Weighted cluster bounds for the attractive Hubbard model on a chain with four-rings and four sites per cell at n = 1

Spin-½ electrons move on an infinite one-dimensional lattice with sites A, B, C and D in each cell. Each cell's bonds, with the far end's cell offset in brackets, are of four types:
  α: A–B
  β: A–C, A–C(1)
  γ: C–D
  δ: A–B(1), B–A(1)
Coordination numbers are 5 for A, 3 for B and C, and 1 for D.

  H = −Σ_bonds t T_ij + Σ_sites (U/2) q_i²,

with T_ij = Σ_σ (c†_iσ c_jσ + h.c.) and q_i = n_i − 1. Here t = 1 and U = −4. There is n = 1 electron per site, and e is the ground-state energy per site. How well do clusters of 2 to 8 sites, and stars, bound e from below?

Bounds are rounded outwards (lower ones down, upper ones up), and levels are rounded down unless marked “about”. Unless stated otherwise, gaps and percentages come from the printed numbers.

Single bonds. Sharing each site's terms equally among its bonds writes H as a sum of two-site operators h.
  α, 1 per cell (1 = A, 2 = B): h = −T_12 − 0.4 q_1² − (2/3) q_2². With N = 0 to 4 electrons the lowest levels are −16/15, −8/15 − (1/15)√229 ≥ −1.5422, −8/15 − (2/15)√241 ≥ −2.6033, −8/15 − (1/15)√229 ≥ −1.5422 and −16/15.
  β, 2 per cell (1 = A, 2 = C): the same h as α.
  γ, 1 per cell (1 = C, 2 = D): h = −T_12 − (2/3) q_1² − 2 q_2². The levels are −8/3, −4/3 − (1/3)√13 ≥ −2.5352, −4/3 − (2/3)√13 ≥ −3.7371, −4/3 − (1/3)√13 ≥ −2.5352 and −8/3.
  δ, 2 per cell (1 = A, 2 = B): the same h as α.
The minima add, so e ≥ [−2.6033 + 2 × (−2.6033) − 3.7371 + 2 × (−2.6033)]/4 = −4.1884.

Stars. Give each site its own terms and half of each of its bonds. Its neighbours then enter through a single orbital 2, with hopping ½√(Σt²).
  A: Σt² = 5 × 1², so h = −√1.25 T_12 − 2 q_1², with lowest level −1 − √6 ≥ −3.4495 at N = 2.
  B: Σt² = 3 × 1², so h = −√0.75 T_12 − 2 q_1², with lowest level −3 at N = 2.
  C: Σt² = 3 × 1², so h = −√0.75 T_12 − 2 q_1², with lowest level −3 at N = 2.
  D: Σt² = 1², so h = −0.5 T_12 − 2 q_1², with lowest level −1 − √2 ≥ −2.4143 at N = 2.
So e ≥ [−3.4495 − 3.0000 − 3.0000 − 2.4143]/4 ≥ −2.9660.

Upper bounds come from trial states. Uncorrelated sites, filled at random so as to minimize just the on-site terms, have energy −2. A Hartree–Fock state with no appreciable local spins and about equal densities on equivalent sites gives e ≤ −2.6078. Matrix-product states of bond dimension 16, 40 and 100 give e ≤ −2.6144, −2.6744 and −2.6868. A gap is the distance from a lower bound to −2.6868, relative to the energy −2 + 2.6868 = 0.6868 gained over the uncorrelated sites.

Anderson's clusters. Averaging a ground state over the lattice's symmetries keeps its energy and gives equivalent terms equal means. So if a cluster operator h has the same total coefficient, for each type of term, as one cell of H, then 4e = ⟨h⟩, which is at least the lowest level λ of h over all sectors of particle number and Sᶻ. Particle–hole symmetry makes a chemical potential unnecessary. A cluster's means refer to the lowest state of h, or to a mixture if there are several. Several clusters (I, II, …) may share h, and then their λ add. In equal sharing, each of them counts once for every symmetric copy that it has per cell. The table gives the lower bound on e when each total is shared equally, and when the shares are optimized. Sites are named by position, so B1 is site B of cell 1.
row | sites | shape | bonds | largest sector | equal weights | optimized | gap | seconds
(a) | A0 B0 C0; A0 C0 D0; A0 B1 C1 | path; path; path | 1α 1β; 1β 1γ; 1β 1δ | 9 | −3.6061 | −3.4924 | 117% | 0.2
(b) | A0 C0 D0; A0 B0 A1 | path; path | 1β 1γ; 1α 1δ | 9 | −3.5913 | −3.5539 | 126% | <0.1
(c) | A0 B0 A1 C1; A0 B0 C0 D0 | 4-ring; path | 1α 2β 1δ; 1α 1β 1γ | 36 | −3.4329 | −3.1117 | 62% | 0.2
(d) | A0 B0 C0 D0; A0 A1 B1 A2 | path; star | 1α 1β 1γ; 1α 2δ | 36 | −3.4058 | −3.2611 | 84% | 0.1
(e) | A0 B0 A1 C1 D1 | 4-ring, one dangling site | 1α 2β 1γ 1δ | 100 | −3.1115 | −3.0551 | 54% | 0.1
(f) | A0 B0 A1 B1 C1 D1 | three 4-rings, one dangling site | 2α 2β 1γ 2δ | 400 | −2.9739 | −2.9739 | 42% | <0.1
(g) | A0 A1 B1 C1 D1 A2 | 4-ring, two dangling sites | 1α 2β 1γ 2δ | 400 | −2.9509 | −2.9217 | 34% | 0.3
(h) | A0 B0 C0 A1 B1 C1 D1 | three 4-rings, two dangling sites | 2α 3β 1γ 2δ | 1225 | −3.0128 | −2.9483 | 38% | 1
(i) | A0 B0 A1 B1 C1 D1 A2 | three 4-rings, two dangling sites | 2α 2β 1γ 3δ | 1225 | −2.9019 | −2.8533 | 24% | 1
(j) | A0 A1 B1 C1 D1 A2 C2 D2 | two 4-rings, two dangling sites | 1α 4β 2γ 2δ | 4900 | −2.8946 | −2.8942 | 30% | 7
With equal weights (h) loses to some smaller cluster. Optimized, (i) with 7 sites beats every equal-weight row. At equal size, optimized (g) beats (f) despite having fewer bonds.

Number the sites as listed, from 1. Row (a) has bonds α 12, β 13 in I, β 12, γ 23 in II and β 13, δ 12 in III. Its optimized weights round to
  h on I = −T_12 − 0.46 T_13 − 0.7 q_1² − 0.67 q_2² + 0.03 q_3².
  h on II = −0.61 T_12 − T_23 + 0.09 q_1² − 2.08 q_2² − 2 q_3².
  h on III = −0.93 T_13 − 2 T_12 − 1.39 q_1² − 1.33 q_2² + 0.05 q_3².
With 0, 1, 2, … electrons the lowest levels are about −1.34, −1.88, −2.966, −2.970, −2.966, −1.88, −1.34 on I; −3.99, −4.27, −5.068, −5.064, −5.068, −4.27, −3.99 on II; −2.67, −3.76, −5.937, −5.935, −5.937, −3.76, −2.67 on III. The proved minima give e ≥ [−2.9700 − 5.0677 − 5.9366]/4 ≥ −3.4936. A separate certificate, not shown, has less rounded coefficients, and its own minima over all particle numbers give −3.4924.

Row (e) has bonds α 12, β 14 34, γ 45, δ 23. Its optimized weights round to
  h = −T_12 − 0.76 T_14 − 1.24 T_34 − T_45 − 2 T_23 + 0.11 q_1² − 2.11 q_3² − 2 q_2² − 2 q_4² − 2 q_5².
The levels are about −8.00, −9.21, −11.44, −11.47, −12.220, −12.221, −12.220, −11.47, −11.44, −9.21, −8.00. The proved minimum gives e ≥ −12.2209/4 ≥ −3.0553. A separate certificate with less rounded coefficients gives −3.0551.

Row (g) has bonds α 23, β 14 24, γ 45, δ 13 36. Its optimized weights round to
  h = −T_23 − 1.12 T_14 − 0.88 T_24 − T_45 − 1.37 T_13 − 0.63 T_36 − 1.71 q_1² − 0.41 q_2² + 0.12 q_6² − 2 q_3² − 2 q_4² − 2 q_5².
The levels are about −8.00, −8.93, −10.77, −11.02, −11.686, −11.690, −11.686, −11.690, −11.686, −11.02, −10.77, −8.93, −8.00. The proved minimum gives e ≥ −11.6904/4 = −2.9226. A separate certificate with less rounded coefficients gives −2.9217.

Row (i) has bonds α 12 34, β 15 35, γ 56, δ 14 23 47. In its certificate, h is the sum over rows of the coefficient times the average of the operators.
operators | equal share | mean at equal shares (uncertified) | optimized coefficient, rounded
T_ij on α bonds, total −1:
  T_12 | 1/2 | 0.50 | −0.39
  T_34 | 1/2 | 0.33 | −0.61
T_ij on β bonds, total −2:
  T_15 | 1/2 | 0.83 | −1.11
  T_35 | 1/2 | 0.76 | −0.89
T_ij on δ bonds, total −2:
  T_14 | 1/3 | 0.71 | −1.13
  T_23 | 1/3 | 1.16 | −0.37
  T_47 | 1/3 | 1.55 | −0.5
q_i² on A, total −2:
  q_1² | 1/3 | 0.77 | −1.43
  q_3² | 1/3 | 0.73 | −0.53
  q_7² | 1/3 | 0.76 | −0.04
q_i² on B, total −2:
  q_2² | 1/2 | 0.79 | −0.19
  q_4² | 1/2 | 0.71 | −1.81
The terms that leave no choice add −T_56 − 2 q_5² − 2 q_6².
The levels are about −8.00, −8.80, −10.44, −10.56, −11.18, −11.20, −11.413, −11.29, −11.413, −11.20, −11.18, −10.56, −10.44, −8.80, −8.00. The proved minimum gives e ≥ −11.4131/4 ≥ −2.8533. Equal weights let ⟨T_47⟩ exceed ⟨T_14⟩ by 0.84, and the optimum brings both to about 1.14.

Reweighting (i) gains 0.0486, or 23% of its gap at equal weights. By the unrounded bounds of separate runs, reweighting only T_ij gives 40% of that gain and only q_i² gives 14%.

The gap 0.1665 of (i) splits among the terms of H by the difference of their uncertified means:
term | coefficient per site | mean in the bound | in the best trial state | part of the gap
T_ij on α bonds | −0.25 | 0.3810 | 0.5205 | −0.035
T_ij on β bonds | −0.5 | 0.7001 | 0.5578 | 0.071
T_ij on γ bonds | −0.25 | 1.2148 | 1.2625 | −0.012
T_ij on δ bonds | −0.5 | 1.1360 | 0.7684 | 0.184
q_i² on A | −0.5 | 0.7461 | 0.7288 | 0.009
q_i² on B | −0.5 | 0.7311 | 0.7940 | −0.031
q_i² on C | −0.5 | 0.7467 | 0.7794 | −0.016
q_i² on D | −0.5 | 0.8486 | 0.8539 | −0.003

Result: −2.8533 ≤ e ≤ −2.6868, a gap of 24%. The lower bound comes from row (i), as worked above. The best mean-field energy found, −2.6078, is too high by 0.0790 to 0.2455.